Casimir bounds for Ni₈ as a Möbius ladder with 4 rungs

All 8 sites are Ni²⁺ (s = 1). H = Σ J Sᵢ·Sⱼ over 12 bonds (model values, cm⁻¹):
J = 12 on 1–5, 2–6, 3–7, 4–8
J = 4 on 1–2, 1–8, 2–3, 3–4, 4–5, 5–6, 6–7, 7–8
Bound E₀, the lowest of its 6561 energies, by splitting H into solvable pieces.

Bounds are rounded outwards (lower ones down, upper ones up). Gaps, the slack and its shares come from the printed numbers.

If H is a sum of pieces, E₀ is at least the sum of their lowest eigenvalues. S(A) sums the spins on the sites A, so S(A)² = Σ s(s+1) + 2Σ Sᵢ·Sⱼ. Two such spins of sizes a and b, coupled to c (written a ⊗ b → c), have S(A)·S(B) = [c(c+1) − a(a+1) − b(b+1)]/2. Images are under the 16 symmetries generated by (2 8)(3 7)(4 6) and (1 2 3 4 5 6 7 8).

Minimizing each bond, E₀ ≥ −8×4×1×(1 + 1) − 4×12×1×(1 + 1) = −160. That would need S₁·S(2,5,8) = −3×2 = −6, below its minimum −4.

A star is a site with some of its neighbours. A linear program shares the couplings among stars:
  2 S₁·S(2,5) ≥ −2×1×(2 + 1) = −6 [16 images]
  4 S₁·S₅ ≥ −4×1×(1 + 1) = −8; likewise S₂·S₆, S₃·S₇ and S₄·S₈
Pairs in several pieces get their full J: 2×2 = 4 on 1–2; 4 + 4×2 = 12 on 1–5 (and pairs equivalent by symmetry). So E₀ ≥ −16×6 − 4×8 = −128. Bicliques such as S(1,4)·S(5,8) gain nothing.

S(A)², S(B)² and S(A)·S(B) commute, so mixed pieces are solvable too, bonded or not:
  2 S₁·S(2,5,8) + (1/3) S(2,5,8)² is least at 1 ⊗ 3 → 2: 2×(−4) + (1/3)×12 = −4 [8 images]
  −S(1,5)·S(3,7) + 4 S(1,5)² + 4 S(3,7)² is least at 0 ⊗ 0 → 0: 0 + 4×0 + 4×0 = 0 [2 images]
  −(2/3) S₁·S(4,6) + (1/6) S(4,6)² is least at 1 ⊗ 2 → 3: −(2/3)×2 + (1/6)×6 = −1/3 [8 images]
Pairs in several pieces get their full J: 2×2 = 4 on 1–2; 2/3 + 1/3 − 1 = 0 on 1–3; 2×2/3 − 2×2/3 = 0 on 1–4; 8 + 2×2 = 12 on 1–5 (and pairs equivalent by symmetry). Subtract the squares' s(s+1) terms, (128/3)×2 = 256/3. So E₀ ≥ −8×4 − 8×1/3 − 256/3 = −120.

Any state's mean energy bounds E₀ from above. A collinear state with 2, 4, 5, 7 down frustrates 1–8, 4–5 and gives −4×12 − 6×4 + 2×4 = −64. In a coupled state Sᵢ acts as gᵢS(A) (projection theorem), with g = 1 at first. Joining A to B adds the energy K times the product S(A)·S(B), where K = Σ J gᵢgⱼ over the bonds between them:
  S₄ with S₈, 1 ⊗ 1 → 0: product (0 − 2 − 2)/2 = −2, K = 12, energy −24.
  S₁ with S₅, 1 ⊗ 1 → 0: product (0 − 2 − 2)/2 = −2, K = 12, energy −24.
  S₂ with S₆, 1 ⊗ 1 → 0: product (0 − 2 − 2)/2 = −2, K = 12, energy −24.
  S₃ with S₇, 1 ⊗ 1 → 0: product (0 − 2 − 2)/2 = −2, K = 12, energy −24.
So E₀ ≤ −4×24 = −96, with S = 0.

method | certified E₀ | relative gap to −108.42
12 bonds | ≥ −160.00 | 48%
+ 32 stars | ≥ −128.00 | 18%
+ 4 bicliques | ≥ −128.00 | 18%
18 pieces as above | ≥ −120.00 | 11%
SDP, ⟨O†O⟩ ≥ 0 for O linear in the spins (4 moments, <0.1 s) | ≥ −141.26 | 30%
SDP, O quadratic (42 moments, <0.1 s) | ≥ −109.48 | 0.98%
collinear | ≤ −64.00 | 41%
coupled | ≤ −96.00 | 11%
diagonalization (blocks ≤ 280, <0.1 s) | −108.43 to −108.42 | 0

Uncertified ⟨Sᵢ·Sⱼ⟩, averaged over images, in the ground state (coupled state in brackets): −0.663 (0.000) on 1–2, −1.817 (−2.000) on 1–5. The last split's slack, −108.42 + 120 = 11.58, divides among its pieces by how far their means in that state (from unrounded correlations) exceed their minima:
piece | mean | minimum | share with images
−S(1,5)·S(3,7) + 4 S(1,5)² + 4 S(3,7)² | 2.94 | 0 | 51%
2 S₁·S(2,5,8) + (1/3) S(2,5,8)² | −3.524 | −4 | 33%
−(2/3) S₁·S(4,6) + (1/6) S(4,6)² | −0.10 | −1/3 | 16%

Diagonalization finds S = 0 for the ground state. It puts other total spins, led by 1, above −99.25, so at least 9.17 cm⁻¹ higher.